Ground-state bootstrap of a triangle of quartic oscillators

On the whole of ℝ³, with ħ = 1, H = ½(p_x² + p_y² + p_z²) + V and
  V = (x² + y² + z²) + 0.5(x⁴ + y⁴ + z⁴) + 0.5(xy + xz + yz).
Bound the ground energy E₀ on both sides.

Bounds, including derived ones, are rounded outwards (lower ones down, upper ones up). Widths, growth factors and percentages come from the printed numbers, and keep two significant digits.

Expanded, V = 0.5x⁴ + 0.5y⁴ + 0.5z⁴ + x² + 0.5xy + 0.5xz + y² + 0.5yz + z². The ground state is invariant under (x, y, z) → (−x, −y, −z), (y, z) → (z, y) and (x, y) → (y, x). The partial derivatives of V are
  V_x = 2x³ + 2x + 0.5y + 0.5z
  V_y = 2y³ + 0.5x + 2y + 0.5z
  V_z = 2z³ + 0.5x + 0.5y + 2z
Stationarity, ⟨[H, O]⟩ = 0, gives
  O = xp_x: ⟨p_x²⟩ = 2⟨x⁴⟩ + 2⟨x²⟩ + 0.5⟨xy⟩ + 0.5⟨xz⟩
So E₀ = ⟨ε⟩, with ε = 1.5x⁴ + 1.5y⁴ + 1.5z⁴ + 2x² + xy + xz + 2y² + yz + 2z².

Every state has ⟨O†O⟩ ≥ 0, and the ground state also has ⟨O†[H, O]⟩ ≥ 0, as O cannot lower its energy. For O = ∂_x + W, with a polynomial W, these are ⟨P⟩ ≥ 0 and ⟨N⟩ ≥ 0, where
  P = xV_x + W² − W_x, N = ½V_xx − 2WV_x + 0.5|∇W|², and likewise in the other variables.

From below:
  O = ∂_x + 1.6x + 0.1y + 0.1z: P₁ = 2x⁴ + 4.56x² + 0.82xy + 0.82xz + 0.01y² + 0.02yz + 0.01z² − 1.6
  O = ∂_y + 0.1x + 1.6y + 0.1z: P₂ = 2y⁴ + 0.01x² + 0.82xy + 0.02xz + 4.56y² + 0.82yz + 0.01z² − 1.6
  O = ∂_z + 0.1x + 0.1y + 1.6z: P₃ = 2z⁴ + 0.01x² + 0.02xy + 0.82xz + 0.01y² + 0.82yz + 4.56z² − 1.6
  ε − 0.5P₁ − 0.5P₂ − 0.5P₃ = 0.5x⁴ + 0.5y⁴ + 0.5z⁴ − 0.29x² + 0.17xy + 0.17xz − 0.29y² + 0.17yz − 0.29z² + 2.4
This equals 2.2 + vᵀGv, where the positive pivots of G's Gaussian elimination show that it is a sum of squares:
  v = (z², yz, y², xz, xy, x², 1), G = [0.5, 0, −0.07, 0, −0.11, −0.07, −0.145; 0, 0.14, 0, 0.11, 0.11, −0.11, 0.085; −0.07, 0, 0.5, −0.11, 0, −0.07, −0.145; 0, 0.11, −0.11, 0.14, 0.11, 0, 0.085; −0.11, 0.11, 0, 0.11, 0.14, 0, 0.085; −0.07, −0.11, −0.07, 0, 0, 0.5, −0.145; −0.145, 0.085, −0.145, 0.085, 0.085, −0.145, 0.2], pivots ≈ 0.50, 0.14, 0.49, 0.029, 0.015, 0.20, 0.0096
Hence E₀ ≥ 2.2.

From above:
  O = ∂_x + 2.1x: N₄ = −8.4x⁴ − 5.4x² − 2.1xy − 2.1xz + 3.205
  O = ∂_y + 2.1y: N₅ = −8.4y⁴ − 2.1xy − 5.4y² − 2.1yz + 3.205
  O = ∂_z + 2.1z: N₆ = −8.4z⁴ − 2.1xz − 2.1yz − 5.4z² + 3.205
  −ε − 0.26N₄ − 0.26N₅ − 0.26N₆ = 0.684x⁴ + 0.684y⁴ + 0.684z⁴ − 0.596x² + 0.092xy + 0.092xz − 0.596y² + 0.092yz − 0.596z² − 2.4999
This equals −2.95 + vᵀGv:
  v = (z², yz, y², xz, xy, x², 1), G = [0.684, 0, −0.03, 0, −0.047, −0.03, −0.298; 0, 0.06, 0, 0.047, 0.047, −0.047, 0.046; −0.03, 0, 0.684, −0.047, 0, −0.03, −0.298; 0, 0.047, −0.047, 0.06, 0.047, 0, 0.046; −0.047, 0.047, 0, 0.047, 0.06, 0, 0.046; −0.03, −0.047, −0.03, 0, 0, 0.684, −0.298; −0.298, 0.046, −0.298, 0.046, 0.046, −0.298, 0.4501], pivots ≈ 0.68, 0.060, 0.68, 0.020, 0.015, 0.56, 0.012
Hence E₀ ≤ 2.95.

Give weight 1 to x, y and z and weight 2 to each momentum. Both conditions, for all O up to a total weight, and stationarity, for products of two such O, form a semidefinite program in the moments. Its least and greatest ⟨H⟩ bound E₀, and its duals are checked exactly. The width between the bounds is relative to the zero-point energy, E₀ − min V ≈ 2.50.

constraints | free moments | lower | upper | width | seconds
⟨V⟩ with position moments only | 6 | −0.0001 | none | — | 0.02
weight 2, without ⟨O†[H, O]⟩ ≥ 0 | 6 | 2.26 | none | — | 0.03
weight 2 (13 operators) | 6 | 2.26 | 2.89 | 0.25 | 0.06
weight 3 (32 operators) | 15 | 2.50231 | 2.518 | 0.0063 | 0.1
weight 4 (71 operators) | 29 | 2.5032176 | 2.50333 | 4.5×10⁻⁵ | 0.6
weight 5 (140 operators) | 54 | 2.50322009 | 2.50322014 | 2.0×10⁻⁸ | 3

Trial states give E₀ ≤ 2.517 (Hartree product) and E₀ ≤ 2.50322010 (24 oscillator states a variable). The bootstrap's upper bound passes the first at weight 4.

With constraints left out at weight 4, each bound's distance from the opposite end of the best interval, [2.50322009, 2.50322010], grows by the factor in brackets:

restriction | lower | upper
no O above weight 2 mixes variables | 2.503193 (×11) | 2.50342 (×1.8)
no O above weight 2 mixes three variables | 2.5032176 (×1.0) | 2.50333 (×1.0)
⟨O†O⟩ only without momenta | 2.34 (×65000) | 2.531 (×250)
⟨O†[H, O]⟩ ≥ 0 only to weight 3, stationarity kept | 2.50231 (×360) | 2.518 (×130)
⟨O†O⟩ only to weight 3 | 2.50238 (×340) | 2.5059 (×24)

The same constraints bound other means. The further columns are uncertified.

mean of | certified at weight 4 | a loose optimum at weight 2, without ⟨O†[H, O]⟩ ≥ 0 | Hartree product state
x² | [0.27042, 0.27052] | 0.32 | 0.27
xy | [−0.01760, −0.01756] | −0.027 | 0 within 10⁻⁴
x⁴ | [0.20730, 0.20744] | 0.100 | 0.20
p_x² | [0.93805, 0.93816] | 0.80 | 0.94

O = y − z + 0.01xy² − 0.01xz² − 0.05y³ + 0.01y²z − 0.01yz² + 0.05z³ has zero mean, ⟨O[H, O]⟩ ≤ 0.9173 and ⟨O²⟩ ≥ 0.5294, so E₁ − E₀ ≤ 1.733 (diagonalization gives 1.731). A Gaussian with variances 0.26, 0.26 and 0.26 gives E₀ ≤ 2.5266, above the best upper bound by 0.94% of the zero-point energy. The harmonic approximation min V + ½Σω, with min V ≈ 0 and ω ≈ 1.22, 1.22, 1.73, gives 2.085, which is provably too low.